Where Temple's bound loses for ¹Σ⁺, ³Σ⁺ and ³Π in He₂H₂⁴⁺ (line with spacings R, 2R and R, R = 1.5 bohr)

Two electrons move in the continuum around fixed nuclei: He(1), He(2), H(1) and H(2) lie on a line in that order, with spacings R, 2R and R, where R = 1.5. In atomic units Ĥ = h₁ + h₂ + 1/r₁₂, with h = −∇²/2 − 2/r_He(1) − 2/r_He(2) − 1/r_H(1) − 1/r_H(2). Energies omit the nuclear repulsion, 1/1.5 + 4/1.5 + 2/3 + 2·2/4.5 + 2/6 ≈ 5.222. The point group is C∞v, of whose rotations about the z axis only multiples of 45° are used to sort the states. In each of the sectors ¹Σ⁺ (totally symmetric), ³Σ⁺ and ³Π (transforming like x), the levels are E₀ ≤ E₁ ≤ …, with each multiplet counted once. How is a trial function's residual spread over kinetic energy, and what does weighting it gain?

Bounds are rounded outwards (lower ones and ρ down, upper ones up), and gaps and percentages come from the printed numbers. Gaps, w and w·m are rounded up, and shares of ‖r‖² down.

Certified lower bounds on the levels of h include −4.118 (1σ), −3.282 (2σ), −2.251 (3σ), −2.005 (1π), −1.794 (4σ), −1.468 (2π) and −1.219 (3π). Their sums bound the levels of Ĥ, as the repulsion is positive. Bazley's projection, 1/r₁₂ ≥ (Q r₁₂ Q)⁻¹ with Q spanned by the pairs of 27 orbitals, restores part of it:

sector | some low configurations without repulsion | Bazley's E₀ ≥ | Bazley's E₁ ≥
¹Σ⁺ | (1σ)² −8.236, 1σ 2σ −7.400, (2σ)² −6.564 | −7.324 | −6.322
³Σ⁺ | 1σ 2σ −7.400, 1σ 3σ −6.369, 1σ 4σ −5.912 | −6.783 | −6.095
³Π | 1σ 1π −6.123, 1σ 2π −5.586, 1σ 3π −5.337 | −5.582 | −5.253

For a normalized ψ of K symmetrized correlated Gaussians, λ = ⟨Ĥ⟩ is an upper bound and r = (Ĥ − λ)ψ is the residual. If λ < ρ ≤ E₁, then (Ĥ − E₀)(Ĥ − ρ) ≥ 0, which gives Temple's E₀ ≥ λ − ‖r‖²/(ρ − λ). Even with half its kinetic energy, h is certified to stay above −7.1. So with T the electrons' kinetic energy and any s > 0, Ĥ + c ≥ (T + s)/2 for c = 14.2 + s/2. Dividing the product by Ĥ + c discounts the residual's short wavelengths, and gives the weighted bound E₀ ≥ λ − μ(ρ + c)/(ρ − λ) for a certified μ ≥ 2⟨r|(T + s)⁻¹|r⟩. Both norms are rounded up far enough to cover the rounding of λ.

Both norms come from m(t) = ⟨r|exp(−tT)|r⟩, in which kinetic energies above about 1/t are damped: ‖r‖² = m(0), and μ must be at least 2∫exp(−st)m(t)dt over t > 0. That integrand is convex, so trapezoids overestimate it, and any μ ≥ Σ w·m will do. The weight w is exp(−st) times the lengths of the intervals beside t, with 2/s for the unbounded one. Each sector's first table has m for several bases, and that sum for the largest, all rounded up. Its second compares some smaller bases' gaps with their error, estimated by the height δ of their λ above the best one.

¹Σ⁺ has ρ = −6.322, s = 2 and c = 15.2:

t | m, K = 16 | m, K = 64 | m, K = 256 | w | w·m
0 | 3.21 | 0.618 | 0.0978 | 1.00×10⁻⁶ | 9.78×10⁻⁸
1×10⁻⁶ | not computed | not computed | 0.0130 | 5.00×10⁻⁶ | 6.50×10⁻⁸
5×10⁻⁶ | not computed | not computed | 0.00398 | 1.90×10⁻⁵ | 7.57×10⁻⁸
2×10⁻⁵ | not computed | 0.163 | 0.00155 | 9.50×10⁻⁵ | 1.48×10⁻⁷
0.0001 | not computed | 0.0579 | 0.000438 | 0.000480 | 2.11×10⁻⁷
0.0005 | 0.950 | 0.0183 | 0.000126 | 0.00190 | 2.40×10⁻⁷
0.002 | 0.398 | 0.00629 | 4.67×10⁻⁵ | 0.00947 | 4.43×10⁻⁷
0.01 | 0.121 | 0.00179 | 1.43×10⁻⁵ | 0.0471 | 6.74×10⁻⁷
0.05 | 0.0210 | 0.000409 | 2.71×10⁻⁶ | 0.172 | 4.67×10⁻⁷
0.2 | 0.00334 | 5.98×10⁻⁵ | 3.40×10⁻⁷ | 0.637 | 2.17×10⁻⁷
1 | 0.000289 | 4.44×10⁻⁶ | 1.88×10⁻⁸ | 0.244 | 4.59×10⁻⁹

The sum is at most 2.65×10⁻⁶. With μ = 2.65×10⁻⁶ and λ = −7.2828931 the gap is 2.65×10⁻⁶·8.878/0.9608931 ≤ 0.0000245, against Temple's 0.0978/0.9608931 ≤ 0.102. So E₀ ∈ [−7.2829176, −7.2828931].

K | λ | δ | ‖r‖² | μ | Temple gap/δ | weighted gap/δ
2 | −6.939 | 0.344 | 9.16 | 0.646 | 43 | 27
4 | −7.163 | 0.120 | 7.96 | 0.232 | 79 | 20
8 | −7.241 | 0.0419 | 5.68 | 0.0853 | 148 | 20
32 | −7.2817 | 0.00119 | 1.63 | 0.00288 | 1427 | 22
64 | −7.28275 | 0.000143 | 0.618 | 0.000345 | 4498 | 22

³Σ⁺ has ρ = −6.095, s = 5 and c = 16.7:

t | m, K = 16 | m, K = 64 | m, K = 256 | w | w·m
0 | 3.64 | 0.531 | 0.101 | 1.00×10⁻⁶ | 1.01×10⁻⁷
1×10⁻⁶ | not computed | not computed | 0.0107 | 5.00×10⁻⁶ | 5.35×10⁻⁸
5×10⁻⁶ | not computed | not computed | 0.00385 | 1.90×10⁻⁵ | 7.32×10⁻⁸
2×10⁻⁵ | not computed | 0.0849 | 0.00146 | 9.50×10⁻⁵ | 1.39×10⁻⁷
0.0001 | not computed | 0.0337 | 0.000429 | 0.000480 | 2.06×10⁻⁷
0.0005 | 0.932 | 0.0117 | 0.000143 | 0.00190 | 2.72×10⁻⁷
0.002 | 0.293 | 0.00450 | 6.04×10⁻⁵ | 0.00941 | 5.69×10⁻⁷
0.01 | 0.0785 | 0.00164 | 1.94×10⁻⁵ | 0.0457 | 8.87×10⁻⁷
0.05 | 0.0165 | 0.000366 | 3.48×10⁻⁶ | 0.148 | 5.16×10⁻⁷
0.2 | 0.00287 | 5.19×10⁻⁵ | 4.23×10⁻⁷ | 0.203 | 8.59×10⁻⁸

The sum is at most 2.91×10⁻⁶. With μ = 2.91×10⁻⁶ and λ = −6.7715332 the gap is 2.91×10⁻⁶·10.605/0.6765332 ≤ 0.0000457, against Temple's 0.101/0.6765332 ≤ 0.150. So E₀ ∈ [−6.7715789, −6.7715332].

K | λ | δ | ‖r‖² | μ | Temple gap/δ | weighted gap/δ
2 | −6.419 | 0.353 | 11.0 | 0.488 | 96 | 45
4 | −6.676 | 0.0955 | 8.38 | 0.152 | 151 | 29
8 | −6.739 | 0.0325 | 4.76 | 0.0390 | 227 | 20
32 | −6.7705 | 0.00103 | 1.55 | 0.00191 | 2228 | 29
64 | −6.77142 | 0.000113 | 0.531 | 0.000239 | 6947 | 33

³Π has ρ = −5.253, s = 5 and c = 16.7 (its Gaussians also reach ³Φ, which Bazley's bound puts above −5.158):

t | m, K = 16 | m, K = 64 | m, K = 256 | w | w·m
0 | 1.74 | 0.455 | 0.130 | 2.00×10⁻⁵ | 2.60×10⁻⁶
2×10⁻⁵ | not computed | not computed | 0.00686 | 0.000100 | 6.86×10⁻⁷
0.0001 | not computed | 0.0682 | 0.00232 | 0.000480 | 1.12×10⁻⁶
0.0005 | 0.529 | 0.0264 | 0.000805 | 0.00190 | 1.53×10⁻⁶
0.002 | 0.200 | 0.0101 | 0.000362 | 0.00941 | 3.41×10⁻⁶
0.01 | 0.0773 | 0.00331 | 0.000141 | 0.0457 | 6.45×10⁻⁶
0.05 | 0.0237 | 0.000856 | 3.97×10⁻⁵ | 0.148 | 5.88×10⁻⁶
0.2 | 0.00459 | 0.000153 | 8.15×10⁻⁶ | 0.203 | 1.66×10⁻⁶

The sum is at most 2.34×10⁻⁵. With μ = 2.34×10⁻⁵ and λ = −5.569568 the gap is 2.34×10⁻⁵·11.447/0.316568 ≤ 0.000847, against Temple's 0.130/0.316568 ≤ 0.411. So E₀ ∈ [−5.570415, −5.569568].

K | λ | δ | ‖r‖² | μ | Temple gap/δ | weighted gap/δ
2 | −5.307 | 0.263 | 4.34 | 0.209 | 306 | 168
4 | −5.487 | 0.0826 | 4.16 | 0.101 | 215 | 60
8 | −5.540 | 0.0296 | 3.07 | 0.0358 | 361 | 48

At most 2.72 m(t) of ‖r‖² can lie at kinetic energies T < 1/t, so the rest lies higher. That share is shown for the largest basis, using a lower bound on its ‖r‖². The table also gives the factors by which the error and the two norms fall as K grows, and the enclosure's width relative to the ionization energy (the ion's ground energy, from a separate trial function, less this level's upper bound: −4.117 + 7.282 = 3.165 for ¹Σ⁺, −4.117 + 6.771 = 2.654 for ³Σ⁺, −4.117 + 5.569 = 1.452 for ³Π).

sector | share of ‖r‖² | K | δ falls by | μ by | ‖r‖² by | width | seconds for the largest basis
¹Σ⁺ | 1 − 2.72·0.00398/0.0975 ≥ 88% at T > 200000 | 8 → 64 | 293 | 247 | 9.2 | 0.00077% | 68
³Σ⁺ | 1 − 2.72·0.0107/0.100 ≥ 70% at T > 1000000 | 8 → 64 | 288 | 163 | 9.0 | 0.0017% | 60
³Π | 1 − 2.72·0.00686/0.129 ≥ 85% at T > 50000 | 2 → 8 | 8.9 | 5.8 | 1.4 | 0.058% | 98